Blume–Emery–Griffiths model on the centred rectangular lattice, with J₁, J₂, J₃, J₄, K₁ and D

The infinite centred rectangular lattice consists of the integer points (x, y) with x + y even, with metric R² = x² + 2y². Each site has a spin S = 0 or ±1, and H = Σ J SᵢSⱼ + Σ K Sᵢ²Sⱼ² + Σ D Sᵢ², counting each pair once, with couplings labelled by symmetry class.

class | R² | example | pairs per site
1 | 3 | (0,0) to (1,1) | 2
2 | 4 | (0,0) to (2,0) | 1
3 | 8 | (0,0) to (0,2) | 1
4 | 11 | (0,0) to (3,1) | 2

Bound the ground-state energy per site, E₀, for (J₁, J₂, J₃, J₄, K₁, D) = (−4, −3, −4, 4, −1, 3), (−12, −10, −2, 7, 9, 11), (−5, −1, 2, 1, 1, 5) and (12, 10, −3, 2, 8, 1).

With spatial averages Q = ⟨S²⟩, C = ⟨SᵢSⱼ⟩ and X = ⟨Sᵢ²Sⱼ²⟩, the energy per site is E = 2J₁C₁ + J₂C₂ + J₃C₃ + 2J₄C₄ + 2K₁X₁ + DQ. An inequality that holds in every state of a small cluster can be averaged over all the cluster's symmetry images. That makes it a linear constraint on these moments in any configuration, periodic or not. Below, a, b, c, … are the values on a cluster's sites, in order, and brackets give the classes of their pairs. Each step adds a constraint that the last optimum violates, and minimizes E again. The steps were picked from a wider search, with the final certificate known.

For (−4, −3, −4, 4, −1, 3), E = 3Q − 8C₁ − 3C₂ − 4C₃ + 8C₄ − 2X₁. Term by term, E ≥ −25 at the moments (Q, C₁, C₂, C₃, C₄, X₁) = (0, 1, 1, 1, −1, 1).
On the pair a (0,0), b (2,0) [in class 2], the integer N = a−b has ⟨N⟩ = 0 and ⟨N²⟩ = 2Q − 2C₂, so N(N−1) ≥ 0 gives L₁ = Q − C₂ ≥ 0. It was −1 at the last optimum; now linear programming gives E ≥ −22 at (0, 1, 0, 1, −1, 1).
On the triangle a (−2,0), b (0,0), c (1,1) [bc in class 1; ab in 2; ac in 4], (a−3b+2c)(a−3b+2c−1) ≥ 0 gives L₂ = 7Q − 6C₁ − 3C₂ + 2C₄ ≥ 0. It was −8; now E ≥ −18 at (1, 1, −1/3, 1, −1, 1).
On (0,0), (2,0), (1,1) [ac, bc in 1; ab in 2], (a+b−2c)(a+b−2c−1) ≥ 0 gives L₃ = 3Q − 4C₁ + C₂ ≥ 0. It was −4/3; now E ≥ −158/9 at (1, 7/9, 1/9, 1, −1, 1).
On the sites of L₂, b² + c² − ab + ac − bc − b²c² ≥ 0 in all 3³ states, so L₄ = 2Q − C₁ − C₂ + C₄ − X₁ ≥ 0. It was −8/9; now E ≥ −142/9 at (1, 7/9, 1/9, 1, −1, 1/9).
On (0,0), (1,1) [in class 1], −a² − b² + a²b² ≥ −1 in all 3² states, so L₅ = 1 − 2Q + X₁ ≥ 0. It was −8/9; now E ≥ −14 at (1, 3/5, −3/5, 1, −1, 1).
On the sites of L₃, a² + b² + 2c² + 2ab − 2ac − 2bc − a²c² − b²c² ≥ 0 in all 3³ states, so L₆ = 2Q − 2C₁ + C₂ − X₁ ≥ 0. It was −4/5; now E ≥ −38/3 at (1, 1/3, −1/3, 1, −1, 1).
The certificate is E + 38/3 = (14/3)L₄ + (13/3)L₅ + (5/3)L₆ + (1 − Q) + 4(1 − C₃) + (10/3)(1 + C₄), in which no term is negative. From above, a search of periodic cells suggests S = −1 where x ≡ 0, 1, 2 mod 6; otherwise S = +1 (6-site cell). Per cell SᵢSⱼ sums to 4 over 12, −2 over 6, 6 over 6 and −12 over 12 pairs, which matches the optimum, so E₀ = −38/3.
Relative to the ordering energy (a uniformly random configuration’s energy minus this one’s), 10/9 + 38/3 = 124/9, the gap went 90%, 68%, 39%, 35%, 23%, 9.7%, 0, and dropping one constraint reopens it to 34% (L₄), 23% (L₅) or 9.7% (L₆). For general couplings the multipliers are (−2J₁ − 2J₂)/3 on L₄, (6K₁ − 4J₁ − J₂)/3 on L₅, (J₂ − 2J₁)/3 on L₆, −4K₁ − D on (1 − Q), −J₃ on (1 − C₃) and (2J₁ + 2J₂ + 6J₄)/3 on (1 + C₄). Varying J₂ alone, the proof holds for −8 ≤ J₂ ≤ 4. Below −8 the structure is beaten by S = −1 where x ≡ 0 mod 2; otherwise S = +1 (2-site cell), with moments (1, −1, 1, 1, −1, 1).

For (−12, −10, −2, 7, 9, 11), E = 11Q − 24C₁ − 10C₂ − 2C₃ + 14C₄ + 18X₁. With L₁ to L₆, E ≥ −147/10 at (1/2, 3/10, −3/10, 1, −1, 0).
On (0,0), (0,2) [in class 3], (a−b)(a−b−1) ≥ 0 gives L₇ = Q − C₃ ≥ 0. It was −1/2; now E ≥ −137/10 at (1/2, 3/10, −3/10, 1/2, −1, 0).
On the sites of L₅, −ab + a²b² ≥ 0 in all 3² states, so L₈ = −C₁ + X₁ ≥ 0. It was −3/10; now E ≥ −19/2 at (1/2, 0, 0, 1/2, −1, 0).
On the sites of L₂, a² + c² − ab + 2ac − bc ≥ 0 in all 3³ states, so L₉ = 2Q − C₁ − C₂ + 2C₄ ≥ 0. It was −1; now E ≥ −23/5 at (3/5, 1/5, 3/5, 3/5, −1/5, 1/5).
On the parallelogram a (0,0), b (2,0), c (−1,1), d (1,1) [ac, ad, bd in 1; ab, cd in 2; bc in 4], b² + c² − 2ab − 2ac + ad + 3bc − 2bd − 2cd + a²d² ≥ −1 in all 3⁴ states, so L₁₀ = 1 + 2Q − 3C₁ − 4C₂ + 3C₄ + X₁ ≥ 0. It was −6/5; now E ≥ −13/4 at (3/4, 1/2, 0, 3/4, −1/2, 1/2).
The certificate is E + 13/4 = 2L₅ + (1/8)L₆ + 2L₇ + (119/8)L₈ + (41/8)L₉ + (5/4)L₁₀. Take S = 0 where x ≡ 0, 4 mod 8; S = −1 for 1, 2, 3; otherwise S = +1 (8-site cell). Per cell SᵢSⱼ sums to 8 over 16, 0 over 8, 6 over 8 and −8 over 16 pairs, which matches the optimum, so E₀ = −13/4.
Relative to the ordering energy, 46/3 + 13/4 = 223/12, the gap went 62%, 56%, 34%, 7.3%, 0, and dropping one constraint reopens it to 9.4% (L₅), 4.6% (L₇), 29% (L₈), 24% (L₉) or 7.3% (L₁₀). Dropping just L₆ costs nothing. The simpler choice of S = −1 where x ≡ 0, 1 mod 6; S = +1 for 3, 4; otherwise S = 0 (6-site cell) has moments (2/3, 1/3, −1/3, 2/3, −2/3, 1/3), so the certificate's nonzero term is L₁₀ = 1, and it lies (5/4)·1 = 5/4 above the lower bound.

For (−5, −1, 2, 1, 1, 5), E = 5Q − 10C₁ − C₂ + 2C₃ + 2C₄ + 2X₁. With L₁ to L₁₀, E ≥ −4 at (1, 1, 1, −1, 1, 1).
On the rhombus a (1,−1), b (0,0), c (2,0), d (1,1) [ab, ac, bd, cd in 1; bc in 2; ad in 3], N = b+c−a−d has ⟨N⟩ = 0 and ⟨N²⟩ = 4Q − 8C₁ + 2C₂ + 2C₃, so N(N−1) ≥ 0 gives L₁₁ = 2Q − 4C₁ + C₂ + C₃ ≥ 0. It was −2; now E ≥ −8/9 at (1/3, 0, 1/3, −1, −1/9, 0).
On a (0,0), b (1,1), c (3,1), d (0,2), add these lines, whose means follow the arrows:
  2b² + a² + c² + d² → 5Q
  −3(ab + bd) → −6C₁
  −3bc → −3C₂
  2ad → 2C₃
  2(ac + cd) → 4C₄
Over 3⁴ states the least sum is 0, so L₁₂ = 5Q − 6C₁ − 3C₂ + 2C₃ + 4C₄ ≥ 0. It was −16/9; now E ≥ −1/2 at (3/4, 1/2, 3/4, −1/4, 1/2, 1/2).
On the rhombus a (1,−1), b (0,0), c (2,0), d (1,1), add:
  2(a² + d²) + b² + c² → 6Q
  −3(ab + ac + bd + cd) → −12C₁
  2bc → 2C₂
  4ad → 4C₃
Over 3⁴ states the least sum is 0, so L₁₃ = 3Q − 6C₁ + C₂ + 2C₃ ≥ 0. It was −1/2; now E ≥ −1/3 at (2/3, 1/2, 1/3, 1/3, 0, 1/2).
The certificate is E + 1/3 = (1/3)L₄ + 2L₈ + (1/3)L₁₀ + (2/3)L₁₁ + (1/6)L₁₂ + (1/2)L₁₃. Take S = −1 where x − y ≡ 0, 2 mod 12; S = +1 for 6, 8; otherwise S = 0 (6-site cell). Per cell SᵢSⱼ sums to 6 over 12, 2 over 6, 2 over 6 and 0 over 12 pairs, which matches the optimum, so E₀ = −1/3.
Relative to the ordering energy, 38/9 + 1/3 = 41/9, the gap went 80%, 12%, 3.7%, 0, and dropping one constraint reopens it to 0.91% (L₄), 15% (L₈), 1.5% (L₁₀), 1.5% (L₁₁), 2.4% (L₁₂) or 3.7% (L₁₃). As C₁ = 1/2 + (1/2)L₄ + L₈ − (1/2)L₁₀ − L₁₁ + (1/4)L₁₂ + (1/4)L₁₃, any configuration within ε of E₀ has 1/2 − (3/2)ε ≤ C₁ ≤ 1/2 + (3/2)ε.

For (12, 10, −3, 2, 8, 1), E = Q + 24C₁ + 10C₂ − 3C₃ + 4C₄ + 16X₁. With L₁ to L₁₃, E ≥ −39 at (1/2, −1, −1, 1/2, −1, 0).
On the sites of L₅, ab + a²b² ≥ 0 in all 3² states, so L₁₄ = C₁ + X₁ ≥ 0. It was −1; now E ≥ −24 at (1, −1, −1, 1, −1, 1).
On the sites of L₃, a² + b² + 2ab + ac + bc ≥ 0 in all 3³ states, so L₁₅ = Q + C₁ + C₂ ≥ 0. It was −1; now E ≥ −14 at (1, −1, 0, 1, −1, 1).
On the sites of L₂, b² + c² + ab + ac + bc − b²c² ≥ 0 in all 3³ states, so L₁₆ = 2Q + C₁ + C₂ + C₄ − X₁ ≥ 0. It was −1; now E ≥ −10 at (1, −1, 0, 1, 0, 1).
On the sites of L₃, a² + b² + 2c² + 2ab + 2ac + 2bc − a²c² − b²c² ≥ 0 in all 3³ states, so L₁₇ = 2Q + 2C₁ + C₂ − X₁ ≥ 0. It was −1; now E ≥ −26/3 at (2/3, −1/3, −1/3, 2/3, −1/3, 1/3).
On the parallelogram a (0,0), b (2,0), c (−1,1), d (1,1), add:
  2(a² + d²) + b² + c² → 6Q
  4ad + 3(ac + bd) → 10C₁
  3(ab + cd) → 6C₂
  2bc → 2C₄
Over 3⁴ states the least sum is 0, so L₁₈ = 3Q + 5C₁ + 3C₂ + C₄ ≥ 0. It was −1; now E ≥ −45/7 at (1/2, 0, −2/7, 1/2, −9/14, 0).
On the sites of L₂, 2a² + 2ab + 2ac + bc + b²c² ≥ 0 in all 3³ states, so L₁₉ = 2Q + C₁ + 2C₂ + 2C₄ + X₁ ≥ 0. It was −6/7; now E ≥ −6 at (1/2, 0, −1/2, 1/2, 0, 0).
The certificate is E + 6 = 6L₅ + 3L₇ + (17/2)L₁₄ + 3L₁₈ + (1/2)L₁₉ + X₁. Take S = −1 where x ≡ 0 mod 4; S = +1 for 2; otherwise S = 0 (4-site cell). Per cell SᵢSⱼ sums to 0 over 8, −2 over 4, 2 over 4 and 0 over 8 pairs, which matches the optimum, so E₀ = −6.
Relative to the ordering energy, 70/9 + 6 = 124/9, the gap went 240%, 131%, 58%, 29%, 19%, 3.1%, 0, and dropping one constraint reopens it to 44% (L₅), 11% (L₇), 36% (L₁₄), 19% (L₁₈) or 3.1% (L₁₉). For general couplings the multipliers are (J₂ − J₃ − D)/2 on L₅, −J₃ on L₇, (8J₁ − 9J₂ + 14J₄)/4 on L₁₄, (J₂ − 2J₄)/2 on L₁₈, (6J₄ − J₂)/4 on L₁₉ and (4J₂ + J₃ + 4K₁ + D − 4J₁ − 10J₄)/2 on X₁. Varying J₃ alone, the proof holds for −5 ≤ J₃ ≤ 0. Above 0 the structure is beaten by S = −1 at (0,0); S = +1 at (0,2); otherwise S = 0, with periods (2,2), (2,−2) (4-site cell), with moments (1/2, 0, −1/2, −1/2, 0, 0).

The searches whose results were kept took 0.2 s.